A one-dimensional mixture of one Bose gas and two Fermi gases with contact repulsion

Spinless particles fill an infinite line, with ħ = 1, total density 1 and pair potentials λc δ(x − x′). We bound the ground-state energy per particle, E, at λ = 0.05, 0.2, 1 and 5.

Species | Density | Mass | c with A | c with B | c with C
A (boson) | 0.2 | 1 | 4 | 2 | 0
B (fermion) | 0.7 | 1 | 2 | – | 7
C (fermion) | 0.1 | 1 | 0 | 7 | –

Bounds on E and e(γ) are rounded outwards (lower ones down, upper ones up). Gaps come from the printed numbers.

A Lieb–Liniger gas of density n, inverse mass μ and coupling g has the energy density μn³e(γ)/2, with γ = g/(μn). Here e rises from γ at weak coupling to π²/3, and is enclosed from its integral equation, at the unrounded γ. The lowest state of any symmetry is bosonic, so this is a lower bound for any set of species that share μ and g. Split H into such pieces, where the μ's of those that hold a species add to at most its 1/mass, and the g's of those that hold a pair to at most its λc. The pieces' energies add to a lower bound. Like fermions never meet, so their coupling counts as ∞.

λ | Piece | n | μ | g | γ | e(γ) ≥ | Energy
0.05 | AB | 0.9 | 0.012 | 0.1 | 9.26 | 2.2555 | 0.00987
0.05 | BC | 0.8 | 0.022 | 0.35 | 19.9 | 2.7214 | 0.01533
0.05 | A | 0.2 | 0.988 | 0.1 | 0.506 | 0.36969 | 0.00146
0.05 | B | 0.7 | 0.966 | ∞ | ∞ | 3.2898 | 0.54502
0.05 | C | 0.1 | 0.978 | ∞ | ∞ | 3.2898 | 0.00161
So E ≥ 0.5732.
0.2 | AB | 0.9 | 0.045 | 0.4 | 9.88 | 2.301 | 0.0377
0.2 | BC | 0.8 | 0.09 | 1.4 | 19.4 | 2.710 | 0.0624
0.2 | A | 0.2 | 0.955 | 0.4 | 2.09 | 1.082 | 0.0041
0.2 | B | 0.7 | 0.865 | ∞ | ∞ | 3.289 | 0.4879
0.2 | C | 0.1 | 0.91 | ∞ | ∞ | 3.289 | 0.0015
So E ≥ 0.593.
1 | AB | 0.9 | 0.23 | 2 | 9.66 | 2.2862 | 0.1917
1 | BC | 0.8 | 0.45 | 7 | 19.4 | 2.7104 | 0.3122
1 | A | 0.2 | 0.77 | 2 | 13.0 | 2.4851 | 0.0077
1 | B | 0.7 | 0.32 | ∞ | ∞ | 3.2898 | 0.1805
1 | C | 0.1 | 0.55 | ∞ | ∞ | 3.2898 | 0.0009
So E ≥ 0.693.
5 | AB | 0.9 | 0.61 | 10 | 18.2 | 2.677 | 0.5952
5 | BC | 0.8 | 0.389 | 35 | 112 | 3.175 | 0.3162
5 | A | 0.2 | 0.39 | 10 | 128 | 3.189 | 0.0050
5 | B | 0.7 | 0.001 | ∞ | ∞ | 3.289 | 0.0006
5 | C | 0.1 | 0.611 | ∞ | ∞ | 3.289 | 0.0010
So E ≥ 0.918.

From above, a group of species shares one Lieb–Liniger wavefunction, with μ averaged over its particles and g over its pairs. Groups that overlap are independent, and add the mean field λc n n′ for each two of their species. Separate domains divide the line; n is then the density inside one, and its energy is weighted by its share.

λ | Group | Domain (share) | n | μ | g | γ | e(γ) ≤ | Energy
0.05 | A | 1 (1) | 0.2 | 1 | 0.2 | 1.00 | 0.6393 | 0.00256
0.05 | B | 1 (1) | 0.7 | 1 | ∞ | ∞ | 3.290 | 0.56424
0.05 | C | 1 (1) | 0.1 | 1 | ∞ | ∞ | 3.290 | 0.00165
Mean field adds 0.03850, so E ≤ 0.6070.
0.2 | A | 1 (1) | 0.2 | 1 | 0.8 | 4.00 | 1.585 | 0.0063
0.2 | B | 1 (1) | 0.7 | 1 | ∞ | ∞ | 3.290 | 0.5642
0.2 | C | 1 (1) | 0.1 | 1 | ∞ | ∞ | 3.290 | 0.0016
Mean field adds 0.1540, so E ≤ 0.727.
1 | A | 1 (0.18) | 10/9 | 1 | 4 | 3.60 | 1.499 | 0.1851
1 | C | 1 (0.18) | 5/9 | 1 | ∞ | ∞ | 3.290 | 0.0508
1 | B | 2 (0.82) | 35/41 | 1 | ∞ | ∞ | 3.290 | 0.8391
So E ≤ 1.075.
5 | A | 1 (0.22) | 10/11 | 1 | 20 | 22.0 | 2.769 | 0.2288
5 | C | 1 (0.22) | 5/11 | 1 | ∞ | ∞ | 3.290 | 0.0340
5 | B | 2 (0.78) | 35/39 | 1 | ∞ | ∞ | 3.290 | 0.9274
So E ≤ 1.191.

Method | λ = 0.05 | λ = 0.2 | λ = 1 | λ = 5
E ≥, pieces of one species (0.1 s per λ) | 0.5684 | 0.572 | 0.576 | 0.578
E ≥, pieces of up to two species (0.05 s) | 0.5732 | 0.593 | 0.693 | 0.918
E ≥, pieces of up to three species (0.04 s) | 0.5732 | 0.593 | 0.693 | 0.918
E ≤, all independent | 0.6070 | 0.727 | 1.347 | 4.429
E ≤, one group | 1.6450 | 1.645 | 1.645 | 1.645
E ≤, all apart | 1.0057 | 1.152 | 1.404 | 1.583
E ≤, best grouping | 0.6070 | 0.727 | 1.075 | 1.191
best gap/upper bound | 5.6% | 18% | 36% | 23%